Sturmian bounds for H₇⁶⁺ as a piece of the body-centred cubic lattice

Nuclei 1–7, each of charge 1, are fixed at (0,1,1), (1,0,0), (1,0,2), (2,1,1), (2,3,1), (3,2,0) and (3,2,2), in units of 4/√3. An electron in ℝ³, at distances r₁, …, r₇ from them, has H = −½Δ − 1/r₁ − … − 1/r₇ in atomic units. We enclose its ground energy E.

Bounds are rounded outwards (lower ones down, upper ones up), and the ratios Mv/v up for E's lower bound and down for its upper one. Gaps and percentages of −E come from the printed bounds.

The point group C₂v makes the sites within {1,5} and {2,3,6,7} equivalent. The table gives the distances Rᵢⱼ, the potential of the other charges Zⱼ, and ⟨H⟩ (rounded up) in each nucleus's own 1s orbital. Distances, overlaps and matrices are shown rounded, but used unrounded.
site | to 1 | to 2 | to 3 | to 4 | to 5 | to 6 | to 7 | Σ Zⱼ/Rᵢⱼ | 1s energy
1 | 0 | 4 | 4 | 4.62 | 6.53 | 7.66 | 7.66 | 1.13 | −1.62
2 | 4 | 0 | 4.62 | 4 | 7.66 | 6.53 | 8 | 1.13 | −1.62
4 | 4.62 | 4 | 4 | 0 | 4.62 | 4 | 4 | 1.43 | −1.93
Site 4 gives E ≤ −1.93, and merging all 7 units of charge gives E ≥ −24.5.

In the inner product of −½Δ + k²/2, k/rᵢ = Σₙ Pᵢₙ/n, where Pᵢₙ projects on the n² Sturmians of shell n about site i (hydrogen orbitals, all with exponent k). So H ≥ −k²/2 exactly when K = Σ ZᵢPᵢₙ/n is at most k (Birman–Schwinger). Past shell N, replacing 1/n by 1/(N+1) raises K and gives a lower bound on E, while replacing it by 0 gives an upper bound. As Σₙ Pᵢₙ = 1, either leaves a finite matrix.

For N = 1, K ≤ 3.5 + ½Σ ZᵢPᵢ₁, and that sum's nonzero eigenvalues are those of Mᵢⱼ = S(Rᵢⱼ)Zⱼ, with the overlap S(R) = (1+kR)e^(−kR). For a positive v, the top one lies between the least and greatest (Mv)ᵢ/vᵢ (Collatz–Wielandt). At k = 4.1, S(4) = 1.3×10⁻⁶ and the rest are under 0.0005. With v = 1 the greatest ratio is 1.001. So K ≤ 3.5 + 1.001/2 ≤ 4.1, and E ≥ −8.405.
For the upper bound, K ≥ Σ ZᵢPᵢ₁. At k = 1.15, S(4) = 0.056, S(4.62) = 0.031, S(6.53) = 0.0047, S(7.66) = 0.0015 and S(8) = 0.0010. Here are M, with its columns summed over equivalent sites, and a v:
M | 1,5 | 2,3,6,7 | 4 | v | Mv/v
1 | 1.005 | 0.116 | 0.031 | 1 | 1.151
2 | 0.058 | 1.037 | 0.056 | 1 | 1.150
4 | 0.062 | 0.225 | 1 | 1 | 1.287
So K reaches 1.150 ≥ 1.15, and E ≤ −0.66125.

More shells, with k tuned, give these bounds in interval arithmetic. Only functions invariant under C₂v are needed, as the ground state is positive.
N | functions | tail 7/(N+1) | lower | upper | gap/(−E) | time
1 | 3 | 7/2 | −8.01 | −0.68 | 376% | 20 ms
2 | 12 | 7/3 | −4.51 | −0.87 | 187% | 20 ms
3 | 31 | 7/4 | −3.13 | −1.16 | 101% | 20 ms
4 | 63 | 7/5 | −2.45 | −1.42 | 53% | 20 ms
6 | 181 | 1 | −2.04 | −1.82 | 11% | 60 ms
8 | 394 | 7/9 | −1.980 | −1.922 | 3.0% | 0.2 s
12 | 1217 | 7/13 | −1.961 | −1.944 | 0.87% | 1.5 s
14 | 1883 | 7/15 | −1.959 | −1.948 | 0.56% | 4.1 s
From N = 8 to 14 the gap falls like N^−3.0. The upper bound passes site 4's −1.93 by N = 12. An uncertified Ritz calculation in 337 Gaussians gives −1.954.

A cut only misprices the weight beyond it. Here, uncertified, are the N = 14 trial state's weights ⟨Pᵢₙ⟩ in percent, the Gaussians' ⟨1/rᵢ⟩ = −∂E/∂Zᵢ, and the same derivative of the N = 2 lower bound.
site | n=1 | 2 | 3 | 4 | 5 | 6 | 7 | 8 | n>8 | ⟨1/rᵢ⟩ | at N=2
1 | 0.7 | 1.6 | 5.0 | 13.4 | 24.1 | 26.0 | 15.5 | 5.4 | 8.3 | 0.231 | 1.18
2 | 1.1 | 2.5 | 7.9 | 19.3 | 28.8 | 22.4 | 9.0 | 3.0 | 6.0 | 0.259 | 1.25
4 | 54.2 | 29.0 | 9.6 | 4.0 | 2.0 | 0.5 | 0.3 | 0.1 | 0.3 | 0.906 | 1.65
So ⟨−½Δ⟩ ≈ −1.954 + 2×0.231 + 4×0.259 + 0.906 ≈ 0.45. Cutting only some sites from 8 shells to 2 drops the lower bound from −1.980 to −3.307 for {2,3,6,7} (68% of −E), −2.521 for {1,5} (28%) and −2.032 for {4} (2.7%).

Taking one nucleus away, with the others fixed, releases its repulsion less the rise in E:
removed | N | new E | repulsion lost | net energy released
1 | 9 | [−1.754, −1.720] | [1.130, 1.131] | [0.891, 0.937]
2 | 7 | [−1.755, −1.676] | [1.125, 1.126] | [0.842, 0.933]
4 | 12 | [−1.515, −1.487] | [1.433, 1.434] | [0.961, 1.001]
Losing nucleus 4 provably releases most among these.